Gap of a valence-bond solid of spins 2 and 5/2

An infinite chain repeats the sites A, B, C, D, of spins 2, 2, 5/2, 5/2. H = Σhᵢ has P(4) on AB, P(5/2) + (1/2)P(7/2) + (1/3)P(9/2) on BC, P(4) + (1/2)P(5) on CD and P(5/2) + (1/2)P(7/2) + (1/3)P(9/2) on DA, where P(J) projects two neighbours on total spin J. Bound the bulk gap Δ.

All bounds are rounded outwards (lower ones down, upper ones up). The percentage width comes from the printed bounds, as does the percentage after “at least”, which is rounded down.

The ground state Ω has n = 1, 3, 2, 3 spin-½ singlets on AB, BC, CD, DA, which caps J at 3, 3/2, 3, 3/2, and is unique by the AKLT argument. With x = Sᵢ·Sᵢ₊₁:
AB: J = 0, 1, 2, 3, 4 has x = −6, −5, −3, 0, 4, so h = (x + 6)(x + 5)(x + 3)x/2520
BC, DA: J = 1/2, 3/2, 5/2, 7/2, 9/2 has x = −7, −11/2, −3, 1/2, 5, so h = (x + 7)(2x + 11)(50x² − 307x + 330)/34020
CD: J = 0, 1, 2, 3, 4, 5 has x = −35/4, −31/4, −23/4, −11/4, 5/4, 25/4

Upper bounds. The single mode ΣuᵢSᵢᶻΩ is orthogonal to Ω. Sᵢᶻ raises a bond's total spin J by at most 1, so the bond costs K|uᵢ − uᵢ₊₁|², with K the product of the top J's probability, the mean squared matrix element and the first penalty. Correlations are ⟨SᵢᶻSⱼᶻ⟩ = (Sᵢ+1)(Sⱼ+1)/3 times −n/(n+2) for each bond between.
bond | J: probability | squared element | K | −n/(n+2)
AB | 0: 1/10, 1: 27/100, 2: 7/20, 3: 7/25 | 3 → 4: 3/7 | 3/25 | −1/3
BC | 1/2: 8/15, 3/2: 7/15 | 3/2 → 5/2: 6/5 | 14/25 | −3/5
CD | 0: 1/8, 1: 63/200, 2: 7/20, 3: 21/100 | 3 → 4: 20/21 | 1/5 | −1/2
DA | 1/2: 8/15, 3/2: 7/15 | 3/2 → 5/2: 6/5 | 14/25 | −3/5
For uᵢ = (−1)ⁱ a cell has energy 144/25 and squared norm 5383/141, so Δ ≤ 0.151. Multiplying uᵢ by 1, 1, 2, 2 on A, B, C, D changes these to 344/25 and 13090/141, so Δ ≤ 0.149. Optimizing a plane wave that alters Ω's matrix-product tensors on 1, 2, 3 sites (27, 152, 632 parameters, 3 s) gives Δ ≤ 0.134, 0.102, 0.0969 at a phase per cell of 0. On 2 sites, waves with Sᶻ = 0, 1, 2 give 0.102, 0.102, 0.266.

On three sites the penalized spins of the two bonds overlap by 6j symbols. The lowest sectors of h₁ + h₂ with several states in which both bonds can be penalized:
sites | total spin | bond spins | overlaps | least nonzero level
ABC | 5/2 | 4 × 5/2,7/2,9/2 | [[9√15/70,8√5/105,1/42]] | 26460E⁴ − 74970E³ + 68020E² − 24883E + 3186 = 0, E = 0.3324
ABC | 7/2 | 4 × 5/2,7/2,9/2 | [[3√11/14,√66/21,√15/42]] | 1764E⁴ − 4998E³ + 3970E² − 1132E + 99 = 0, E = 0.1609
ABC | 9/2 | 4 × 5/2,7/2,9/2 | [[3√11/14,8√3/21,√105/42]] | 1764E³ − 4998E² + 3688E − 751 = 0, E = 0.3463
BCD | 2 | 5/2,7/2,9/2 × 4 | [[9√15/70], [8√5/105], [1/42]] | 26460E⁴ − 74970E³ + 68020E² − 24883E + 3186 = 0, E = 0.3324
BCD | 3 | 5/2,7/2,9/2 × 4,5 | [[3√10/14,√165/42], [13√2/42,√33/63], [√22/42,√3/126]] | 0.1055
BCD | 4 | 5/2,7/2,9/2 × 4,5 | [[√22/14,√77/14], [3√10/14,√35/21], [3√2/14,√7/42]] | 148176E⁴ − 493920E³ + 542416E² − 228704E + 32307 = 0, E = 0.3225
DAB has the same least levels as ABC.
CDA has the same least levels as BCD.
Over all sectors, listed or not, the nonzero levels are at least 0.1609 on ABC and DAB; 0.1054 on BCD and CDA. As H² ≥ Σ(hᵢ + hᵢ₊₁)² − Σhᵢ², and h² is at most its largest weight times h, H² ≥ γH holds with γ, set by CD, equal to 0.1054 + 0.1054 − 1, which is not positive.

Lower bounds. Let εₘ be the least nonzero level of m consecutive terms with open ends. Terms more than 1 apart commute, so their products are ≥ 0, and ‖h‖ ≤ 1. Squaring the block and adding its translates, as Knabe did, then gives Δ ≥ (mεₘ − 1)/(m − 1), which no length below makes positive. More flexibly, a semidefinite program makes Σᵢⱼhᵢhⱼ/(m − |i − j|) − γΣhᵢ/m + Y⊗1 − 1⊗Y ≥ 0 on the block, where Y acts on the excited states of m − 1 terms, within each total spin. Over all translates Y cancels and only distant products are missing, so H² ≥ γH and Δ ≥ γ.
m | largest matrix | εₘ ≥ | its total spin and sites | unknowns in Y | γ | seconds
2 | 5 | 0.1054 | 3, BCD | 9 | fails (≈ −0.61) | 0.1
3 | 20 | 0.0999 | 1, BCDA | 172 | fails (≈ −0.020) | 0.4
4 | 95 | 0.1068 | 3, ABCDA | 3354 | 0.0786 | 14
5 | 470 | 0.1100 | 1, ABCDAB | – | not run | 2

What mattered at m = 4. Each version of that inequality is limited by a worst block state (uncertified), whose products at distance 0, 1, … add up to about the best γ, in units of its energy. With Y = 0 it has 15, 35, 35, 15% of its energy on successive terms (averaged over degenerate states), whereas Y forces equal shares, on average over where the block starts.
version | % of its energy in the leading parts of h | products by distance | γ
Y = 0 | CD(4): 36, BC(5/2): 20, DA(5/2): 20, AB(4): 12, the rest: 12 | 0.937, −1.196, 0.155, 0.006 | none
no products beyond distance 1 | CD(4): 25, BC(5/2): 20, DA(5/2): 20, AB(4): 19, the rest: 16 | 0.918, −1.116 | none
full | CD(4): 32, BC(5/2): 20, DA(5/2): 20, AB(4): 17, the rest: 11 | 0.9424, −1.0156, 0.1436, 0.0082 | 0.0786

So 0.0786 ≤ Δ ≤ 0.0969, a width of 19% of the upper bound. The bound from the best explicit u above is too high by at least 53%.